A gap by homotopy, when a simple bound is too crude: 6 electrons in 5 orbitals of dimethyl disulfide

Dimethyl disulfide (C₂H₆S₂, SMILES CSSC, with its heavy atoms numbered from the left). Bond lengths in Å: S2–S3 2.03; S3–C4 1.83. We keep 6 electrons in 5 localized RHF/6-31G orbitals, and freeze the other 44. Filled in the mean field: 1 = σ(S2–S3), 2 = σ(S3–C4), 3 = p(S3). Empty: 4 = σ*(S2–S3), 5 = σ*(S3–C4).
H = Σ h_pq E_pq + ½ Σ (pq|rs) (E_pq E_rs − δ_qr E_ps), where E_pq = a†_p↑ a_q↑ + a†_p↓ a_q↓. It is defined by these rounded integrals, in millihartree, with h_pq = h_qp and (pq|rs) = (qp|rs) = (rs|pq). Any others are small, and are set to zero.
h11 = −2603, h22 = −2675, h33 = −2328, h44 = −1876, h55 = −1907, h12 = −144, h13 = 5, h14 = 308, h15 = −42, h23 = −2, h24 = 33, h25 = −236, h34 = 10, h35 = −2, h45 = 14
(11|11) = 523, (11|22) = 331, (11|33) = 370, (11|44) = 437, (11|55) = 316, (22|22) = 578, (22|33) = 386, (22|44) = 316, (22|55) = 509, (33|33) = 470, (33|44) = 348, (33|55) = 363, (44|44) = 407, (44|55) = 304, (55|55) = 496
(12|12) = 14, (13|13) = 23, (14|14) = 109, (15|15) = 13, (23|23) = 26, (24|24) = 14, (25|25) = 129, (34|34) = 17, (35|35) = 18, (45|45) = 14
(11|12) = 19, (11|13) = −2, (11|15) = 3, (11|24) = −21, (11|25) = 66, (11|34) = −1, (11|45) = −8, (22|12) = 15, (22|14) = −80, (22|15) = 24, (22|25) = −26, (22|34) = −2, (22|35) = 1, (22|45) = −6, (33|12) = 12, (33|13) = 1, (33|14) = −89, (33|15) = 3, (33|23) = 1, (33|24) = −1, (33|25) = 80, (33|34) = −3, (33|35) = 1, (33|45) = 7, (44|12) = 9, (44|15) = −2, (44|24) = −11, (44|25) = 61, (44|34) = −1, (44|45) = −1, (55|12) = 6, (55|14) = −72, (55|15) = 17, (55|24) = 4, (55|25) = −45, (55|34) = −2, (55|45) = −1
(12|14) = −7, (12|15) = 11, (12|24) = −12, (12|25) = 9, (12|45) = −11, (13|14) = −1, (13|23) = 9, (13|34) = −17, (13|35) = 5, (14|15) = −5, (14|24) = −5, (14|25) = −29, (14|34) = 2, (14|45) = −7, (15|24) = −10, (15|25) = −7, (15|45) = −11, (23|34) = −4, (23|35) = 19, (24|25) = −5, (24|45) = 12, (25|34) = −1, (25|45) = 6, (34|35) = −2

The aim is a proved window on the lowest singlet level, starting from an operator below H whose levels can be written down. The exact low levels and their states were computed first, by diagonalization. No proof relies on them, but they were used to pose the problem, and help to choose where to start, which bounds to try or keep and when to stop. A ket such as |22ud0⟩ is the normalized, spin-adapted configuration with those occupations n1, n2, …, where u and d are single electrons that raise and lower the running spin by ½ (Condon–Shortley phases, creators in orbital order). Numbers are shown rounded, so 0.00 need not be exactly zero, and bounds are rounded outwards. Any number whose inputs aren't all shown comes from unrounded values, and a list of the lowest or largest may stop within a tie.

Setting up
E₁ ≤ E₂ ≤ … are the levels of H on the 50 singlet configurations of 6 electrons.
Measure energies from ⟨22200|H|22200⟩ = 2h11 + 2h22 + 2h33 + (11|11) + (22|22) + (33|33) + 4(11|22) + 4(11|33) + 4(22|33) − 2(12|12) − 2(13|13) − 2(23|23) = −2·2603 − 2·2675 − 2·2328 + 523 + 578 + 470 + 4·331 + 4·370 + 4·386 − 2·14 − 2·23 − 2·26 = −9419. The mean field of |22200⟩, F_pq = h_pq + Σ_r n_r [(pq|rr) − ½(pr|rq)], has F11 = −715, F22 = −703, F33 = −395, F44 = 186, F55 = 309, F12 = −95 and F45 = 12, with the rest at most 4 in size.
The lowest diagonal energies:
  |22200⟩ at 0
  ⟨22ud0|H|22ud0⟩ = F44 − F33 − (33|44) + 2(34|34) = 186 + 395 − 348 + 2·17 = 267 (p(S3) → σ*(S2–S3))
  ⟨22u0d|H|22u0d⟩ = F55 − F33 − (33|55) + 2(35|35) = 309 + 395 − 363 + 2·18 = 377 (p(S3) → σ*(S3–C4))
  ⟨2u2d0|H|2u2d0⟩ = F44 − F22 − (22|44) + 2(24|24) = 186 + 703 − 316 + 2·14 = 601 (σ(S3–C4) → σ*(S2–S3))
  |22020⟩ at 681

A trial state for E₁
Let ψ be the normalized lowest state in a trial space of selected configurations, with the mean μ (an upper bound), the residual r = (H − μ)ψ and the variance σ² = |r|². Select |22200⟩. Then μ = 0.0 and σ² = 32400. Adding a configuration f, with residual r and Δ = H_ff − μ, should lower μ by the second-order gain √(Δ²/4 + r²) − Δ/2 ≈ r²/Δ. Each addition cancels its share of σ², but brings new residuals.
Candidates to add:
  |20202⟩ (σ(S3–C4)² → σ*(S3–C4)²): r = 129, Δ = 1320, gain 12, share 51%
  |uu2dd⟩: r = 33, Δ = 1339.5, gain 0.81, share 3%
  |ud2ud⟩: r = 39, Δ = 1130.5, gain 1.3, share 5%
  |02220⟩ (σ(S2–S3)² → σ*(S2–S3)²): r = 109, Δ = 1202, gain 9.8, share 37%
Add |20202⟩ and |02220⟩, the best two of these for μ. Then μ = −22.1 and σ² = 4190. If the first level is E and the second is at least β > μ, then ⟨(H − E)(H − β)⟩ ≥ 0 gives Temple's bound E ≥ μ − σ²/(β − μ), whose last term is the loss.

Dropping every square
For any occupations ν, put ρ_pp = n_p − ν_p and, for p < q, ρ_pq = E_pq + E_qp. With a and b running over these pairs, H = c + Σ u_a ρ_a + W, where W = ½ Σ (a|b) ρ_a ρ_b and u_pq = h_pq + Σ_r [ν_r (pq|rr) − ½(pr|rq)]. Any part of W with a positive definite matrix is a sum of squares and can be dropped, as in Onsager's argument.
Take ν from |22200⟩, so that u_pq = F_pq + ½ Σ_r (ν_r − 1)(pr|rq):
  u11 = −715 + ½(523 + 14 + 23 − 109 − 13) = −496
  u22 = −703 + ½(14 + 578 + 26 − 14 − 129) = −465.5
  u33 = −395 + ½(23 + 26 + 470 − 17 − 18) = −153
  u44 = 186 + ½(109 + 14 + 17 − 407 − 14) = 45.5
  u55 = 309 + ½(13 + 129 + 18 − 14 − 496) = 134
  u12 = −95 + ½(19 + 15 + 9 + 5 + 7) = −67.5
  u13 = 2.5, u14 = −10, u15 = 4.5, u23 = −0.5, u24 = −3, u25 = 18.5, u34 = 0.5, u35 = 1.5, u45 = 7
There W has the mean ½ Σ (pq|pq)⟨ρ_pq²⟩ = 109 + 13 + 14 + 129 + 17 + 18 = 300, so c = −300. The matrix (a|b) is positive definite, by an exact check, so W ≥ 0. That leaves the one-electron operator 1929 + Σ u_pq E_pq. Rotating the orbitals to diagonalize u turns its diagonal into −550.5, −411.8, −153.0, 45.2 and 135.1. The lowest fillings in this sector:
  22200, one singlet: 1929 − 2·550.5 − 2·411.8 − 2·153.0 = −301.6
  22110, one singlet: −301.6 + 153.0 + 45.2 = −103.4
  22101, one singlet: −301.6 + 153.0 + 135.1 = −13.5
  22020, one singlet: −301.6 + 2·153.0 + 2·45.17 = 94.7
  21210, one singlet: −301.6 + 411.8 + 45.2 = 155.4
  22011, one singlet: −301.6 + 2·153.0 + 45.2 + 135.1 = 184.7
So E₁ ≥ −302, E₂ ≥ −104, E₄ ≥ 94 and E₅ ≥ 155. With β = −104, which isn't above μ, there's no bound yet.

Putting the squares back gradually
Call that one-electron operator B. As V = H − B ≥ 0, every level of H(s) = B + sV rises with s. So start from a level of B that is high enough, and raise s, so that the level below rises towards it. A lower bound on that level there holds for all larger s, which leaves one level fewer to follow (Goerisch's and Plum's homotopy).
The eigenvalues θ₁ ≤ θ₂ ≤ … of H in a trial space of selected configurations (Ritz values) bound the levels from above. Their unit vectors φ_k, with the largest coefficient positive, have residuals r_k = (H − θ_k)φ_k outside that space. Lehmann's bound is Temple's for m states at once. If level m + 1 is at least β > θ_m, then levels 1 to m are at least the eigenvalues, in order, of the matrix L_kl = θ_k δ_kl − r_k·r_l/√((β − θ_k)(β − θ_l)). For every s, select the 44 configurations with at most three electrons moved from |22200⟩. Each bound is L's top eigenvalue. At each stage, scan all the remaining s up to 1, in steps of 0.02, and take the one with the highest bound plus 15s, which favours long steps. The rows show that s, up to two others near it and the one nearest the estimate. The homotopy was run from each of B's levels 3 to 8, in each of two trial spaces. The run below was picked, among those of at most four stages that raise s at least twice, for a wide gap at a low cost. A run with more stages reached β = 124 (computed).
At s = 0, θ₄ = 95 belongs to 0.99|22020⟩ − 0.11|220ud⟩ + …, in which ⟨V⟩ = 593. So it should reach β = 155 near s = 60/593 = 0.10. From the scan:
  s = 0.04: θ₄ = 118.4, L44 = 118.4 − 19.1/36.6 = 117.9, level 4 ≥ 117
  s = 0.08: θ₄ = 142.1, L44 = 142.1 − 94.9/12.9 = 134.7, level 4 ≥ 134
  s = 0.1: θ₄ = 153.9, L44 = 153.87 − 154/1.13 = 17.6, the other entries lift the top eigenvalue to 26.0, level 4 ≥ 26
Take s = 0.08, so E₄ ≥ 134.
At s = 0.08, θ₃ = 18 belongs to 1.00|22u0d⟩ + 0.07|22ud0⟩ + …, in which ⟨V⟩ = 391. So it should reach β = 134 near s = 0.08 + 116/391 = 0.38. From the scan:
  s = 0.32: θ₃ = 108.7, L33 = 108.7 − 8.74/25.3 = 108.4, level 3 ≥ 108
  s = 0.38: θ₃ = 130.3, L33 = 130.34 − 20.8/3.66 = 124.7, level 3 ≥ 124
  s = 0.42: θ₃ = 144.5, too far
Take s = 0.38, so E₃ ≥ 124.
At s = 0.38, θ₂ = 34 belongs to 1.00|22ud0⟩ + 0.06|u2d20⟩ + …, in which ⟨V⟩ = 344. So it should reach β = 124 near s = 0.38 + 90/344 = 0.64. From the scan:
  s = 0.54: θ₂ = 87.7, L22 = 87.7 − 102/36.3 = 84.9, level 2 ≥ 84
  s = 0.6: θ₂ = 107.5, L22 = 107.5 − 160/16.5 = 97.8, level 2 ≥ 97
  s = 0.62: θ₂ = 114.1, L22 = 114.06 − 183.8/9.94 = 95.6, level 2 ≥ 95
  s = 0.64: θ₂ = 120.6, L22 = 120.567 − 210/3.433 = 59.4, level 2 ≥ 59
Take s = 0.6, so E₂ ≥ 97.

Closing the window on E₁
With β = 97, E₁ ≥ −22.1 − 4190/119 = −57.4. From here, aim for a window of at most 2 on E₁.

Improving the trial state for E₁
The largest |r| are 37 on |ud2ud⟩, 23 on |uu2dd⟩ and 22 on |ud202⟩. Totals above each cut:
  above 20: four configurations, gain 2.1, share 69%
  above 10: nine configurations, gain 3.1, share 94%
  above 3: 13 configurations, gain 3.3, share 99%
  above 2: 17 configurations, gain 3.3, share 99.4%
This step's goal is to bring the window on E₁ below 1.8. Of the cuts on |r| that were tried (30, 20, 10 and 3), take the highest that meets the goal. Add all above 10, which takes the trial space from three to 12 configurations. Then μ = −25.09 and σ² = 185. So E₁ ≥ −25.09 − 185/122 = −26.61.

Result
So E₁ lies in [−26.61, −25.09], a window of 1.52. Diagonalization gives E₁ = −25.243 and E₂ = 233 (computed).

A second case: 6 electrons in 5 orbitals of dimethyl disulfide with its C4–H10 bond stretched to 1.30 Å

Dimethyl disulfide (C₂H₆S₂, SMILES CSSC, with its heavy atoms numbered from the left), with its C4–H10 bond stretched from 1.09 to 1.30 Å. Bond lengths in Å: S3–C4 1.83. We keep 6 electrons in 5 localized RHF/cc-pVDZ orbitals, and freeze the other 44. Filled in the mean field: 1 = σ(S3–C4), 2 = p(S3), 3 = σ(C4–H10). Empty: 4 = σ*(C4–H10), 5 = σ*(S3–C4).
Now H has these integrals:
h11 = −2768, h22 = −2047, h33 = −2370, h44 = −1767, h55 = −1993, h12 = 23, h13 = −131, h14 = −33, h15 = 71, h23 = 65, h24 = 16, h25 = 4, h34 = −214, h35 = 73, h45 = 45
(11|11) = 613, (11|22) = 387, (11|33) = 361, (11|44) = 372, (11|55) = 518, (22|22) = 465, (22|33) = 224, (22|44) = 226, (22|55) = 365, (33|33) = 622, (33|44) = 583, (33|55) = 362, (44|44) = 594, (44|55) = 377, (55|55) = 494
(12|12) = 25, (13|13) = 14, (14|14) = 15, (15|15) = 125, (23|23) = 2, (24|24) = 4, (25|25) = 18, (34|34) = 155, (35|35) = 17, (45|45) = 20
(11|13) = 19, (11|14) = 2, (11|15) = −28, (11|23) = −15, (11|24) = −4, (11|34) = 87, (11|35) = −25, (11|45) = −5, (22|12) = 1, (22|13) = 3, (22|14) = −5, (22|15) = 75, (22|23) = −4, (22|24) = 19, (22|25) = 1, (22|34) = 27, (22|35) = −17, (22|45) = −6, (33|12) = −13, (33|13) = 19, (33|14) = 25, (33|15) = −94, (33|23) = 5, (33|24) = −22, (33|25) = −1, (33|34) = −2, (33|35) = −1, (33|45) = −6, (44|12) = −8, (44|13) = 13, (44|14) = 19, (44|15) = −103, (44|23) = 4, (44|24) = −24, (44|25) = −1, (44|34) = −2, (44|35) = 2, (44|45) = 1, (55|13) = 13, (55|14) = −1, (55|15) = −43, (55|23) = −9, (55|24) = −1, (55|34) = 94, (55|35) = −16, (55|45) = 2
(12|13) = −8, (12|14) = −7, (12|23) = −1, (12|24) = −1, (12|25) = 18, (12|34) = 3, (12|35) = 3, (12|45) = 6, (13|14) = 12, (13|15) = −10, (13|23) = −2, (13|25) = −2, (13|34) = 10, (13|35) = −13, (13|45) = −13, (14|15) = −5, (14|24) = −1, (14|34) = −4, (14|35) = −11, (14|45) = −15, (15|23) = 2, (15|24) = 13, (15|34) = −44, (15|35) = −2, (15|45) = −6, (23|25) = −1, (23|34) = −10, (23|35) = 2, (24|25) = −1, (24|34) = 4, (24|35) = −1, (25|34) = 1, (25|35) = −1, (25|45) = 1, (34|35) = −6, (34|45) = 7, (35|45) = 16

The aim is a proved window on the lowest singlet level, starting from an operator below H whose levels can be written down. Again the exact levels and states were used to pose the problem, and help to choose where to start, which bounds to try or keep and when to stop.

Setting up
E₁ ≤ E₂ ≤ … are the levels of H on the 50 singlet configurations of 6 electrons.
Measure energies from ⟨22200|H|22200⟩ = 2h11 + 2h22 + 2h33 + (11|11) + (22|22) + (33|33) + 4(11|22) + 4(11|33) + 4(22|33) − 2(12|12) − 2(13|13) − 2(23|23) = −2·2768 − 2·2047 − 2·2370 + 613 + 465 + 622 + 4·387 + 4·361 + 4·224 − 2·25 − 2·14 − 2·2 = −8864. The mean field of |22200⟩ has F11 = −698, F22 = −387, F33 = −594, F44 = 421, F55 = 337, F13 = −86, F23 = 44 and F45 = 23, with the rest at most 1 in size.
The lowest diagonal energies:
  |22200⟩ at 0
  ⟨2u20d|H|2u20d⟩ = F55 − F22 − (22|55) + 2(25|25) = 337 + 387 − 365 + 2·18 = 395 (p(S3) → σ*(S3–C4))
  ⟨2u2d0|H|2u2d0⟩ = F44 − F22 − (22|44) + 2(24|24) = 421 + 387 − 226 + 2·4 = 590 (p(S3) → σ*(C4–H10))
  |22u0d⟩ at 603, |22ud0⟩ at 742, |u220d⟩ at 767

A trial state for E₁
Select |22200⟩. Then μ = 0.0 and σ² = 47700.
Candidates to add:
  |22020⟩ (σ(C4–H10)² → σ*(C4–H10)²): r = 155, Δ = 1224, gain 19, share 50%
  |u2udd⟩: r = −57.2, Δ = 1387, gain 2.35, share 7%
  |u2dud⟩: r = 55, Δ = 1143, gain 2.6, share 6%
  |02202⟩ (σ(S3–C4)² → σ*(S3–C4)²): r = 125, Δ = 1355, gain 11, share 33%
Add |22020⟩ and |02202⟩, the best two of these for μ. Then μ = −30.4 and σ² = 7210.

Dropping every square
Take ν from |22200⟩, so that u_pq = F_pq + ½ Σ_r (ν_r − 1)(pr|rq):
  u11 = −698 + ½(613 + 25 + 14 − 15 − 125) = −442
  u22 = −387 + ½(25 + 465 + 2 − 4 − 18) = −152
  u33 = −594 + ½(14 + 2 + 622 − 155 − 17) = −361
  u44 = 421 + ½(15 + 4 + 155 − 594 − 20) = 201
  u55 = 337 + ½(125 + 18 + 17 − 20 − 494) = 160
  u13 = −86 + ½(19 − 1 + 19 + 4 + 2) = −64.5
  u14 = −1, u15 = 17.5, u23 = 39, u24 = 12.5, u25 = 2.5, u34 = −2, u35 = −2.5, u45 = 15.5
There W has the mean ½ Σ (pq|pq)⟨ρ_pq²⟩ = 15 + 125 + 4 + 18 + 155 + 17 = 334, so c = −334. The rounded matrix (a|b) is positive definite, by an exact check, once 0.5 is added to each (pq|pq) with p < q. As ρ_pq² ≤ 4, this shows that W ≥ −½·0.5·4·10 = −10. That leaves the one-electron operator 1566 + Σ u_pq E_pq. Rotating the orbitals to diagonalize u turns its diagonal into −479.1, −144.9, −332.0, 206.7 and 155.3. The lowest fillings in this sector:
  22200, one singlet: 1566 − 2·479.1 − 2·144.9 − 2·332.0 = −346.0
  21201, one singlet: −346.0 + 144.9 + 155.3 = −45.8
  21210, one singlet: −346.0 + 144.9 + 206.7 = 5.6
  22101, one singlet: −346.0 + 332.0 + 155.3 = 141.3
  22110, one singlet: −346.0 + 332.0 + 206.7 = 192.7
  20202, one singlet: −346.0 + 2·144.9 + 2·155.3 = 254.4
  12201, one singlet: −346.0 + 479.1 + 155.3 = 288.4
So E₁ ≥ −346, E₂ ≥ −46, E₅ ≥ 192 and E₆ ≥ 254. With β = −46, which isn't above μ, there's no bound yet.

Putting the squares back gradually
For every s, select the 44 configurations with at most three electrons moved from |22200⟩. The homotopy was run from each of B's levels 3 to 8, in each of two trial spaces. The run below was picked, among those of at most four stages that raise s at least twice, for a wide gap at a low cost. A run with more stages reached β = 206 (computed).
At s = 0, θ₅ = 193 belongs to 0.80|22ud0⟩ − 0.47|u22d0⟩ + …, in which ⟨V⟩ = 538. So it should reach β = 254 near s = 61/538 = 0.11. From the scan:
  s = 0: θ₅ = 192.7, L55 = 192.7 − 0.00183/61.3 = 192.7, level 5 ≥ 192
  s = 0.04: θ₅ = 214.1, L55 = 214.1 − 0.0912/39.9 = 214.1, level 5 ≥ 214
  s = 0.1: θ₅ = 245.6, L55 = 245.635 − 0.398/8.365 = 245.6, level 5 ≥ 245
  s = 0.12: θ₅ = 256.0, too far
Take s = 0.1, so E₅ ≥ 245.
At s = 0.1, θ₄ = 183 belongs to 0.80|22u0d⟩ − 0.46|u220d⟩ + …, in which ⟨V⟩ = 417. So it should reach β = 245 near s = 0.1 + 62/417 = 0.25. From the scan:
  s = 0.22: θ₄ = 233.0, L44 = 233.0 − 0.299/12.0 = 233.0, level 4 ≥ 233
  s = 0.24: θ₄ = 241.2, L44 = 241.21 − 0.400/3.79 = 241.1, level 4 ≥ 241
  s = 0.26: θ₄ = 249.4, too far
Take s = 0.24, so E₄ ≥ 241.
At s = 0.24, θ₃ = 141 belongs to 0.95|2u2d0⟩ + 0.21|2u20d⟩ + …, in which ⟨V⟩ = 536. So it should reach β = 241 near s = 0.24 + 100/536 = 0.43. From the scan:
  s = 0.3: θ₃ = 173.1, L33 = 173.08 − 6.31/67.9 = 172.99, level 3 ≥ 172
  s = 0.38: θ₃ = 214.4, L33 = 214.4 − 17.6/26.6 = 213.7, level 3 ≥ 213
  s = 0.42: θ₃ = 234.6, L33 = 234.56 − 26.3/6.44 = 230.5, level 3 ≥ 230
Take s = 0.42, so E₃ ≥ 230.
At s = 0.42, θ₂ = 127 belongs to 0.96|2u20d⟩ + 0.18|22u0d⟩ + …, in which ⟨V⟩ = 382. So it should reach β = 230 near s = 0.42 + 103/382 = 0.69. From the scan:
  s = 0.5: θ₂ = 157.6, L22 = 157.63 − 172/72.4 = 155.3, level 2 ≥ 155
  s = 0.56: θ₂ = 179.8, L22 = 179.83 − 275/50.2 = 174.4, level 2 ≥ 174
  s = 0.62: θ₂ = 201.7, L22 = 201.7 − 415/28.3 = 187.0, level 2 ≥ 187
  s = 0.68: θ₂ = 223.1, L22 = 223.13 − 600/6.87 = 135.8, level 2 ≥ 135
Take s = 0.62, so E₂ ≥ 187.

Closing the window on E₁
With β = 187, E₁ ≥ −30.4 − 7210/217.4 = −63.6. From here, aim for a window of at most 2 on E₁.

Improving the trial state for E₁
The largest |r| are 51 on |u2dud⟩, 40 on |u2udd⟩ and 29 on |02022⟩. Totals above each cut:
  above 30: two configurations, gain 3.3, share 58%
  above 20: four configurations, gain 4.0, share 76%
  above 10: 13 configurations, gain 5.2, share 99%
  above 2: 21 configurations, gain 5.3, share 99.8%
This step's goal is to bring the window on E₁ below 1.8. Of the cuts on |r| that were tried (50, 30, 20 and 10), take the highest that meets the goal. Add all above 10, which takes the trial space from three to 16 configurations. Then μ = −35.10 and σ² = 199. So E₁ ≥ −35.10 − 199/222 = −36.00.

Result
So E₁ lies in [−36, −35.1], a window of 0.9. Diagonalization gives E₁ = −35.242 and E₂ = 331 (computed).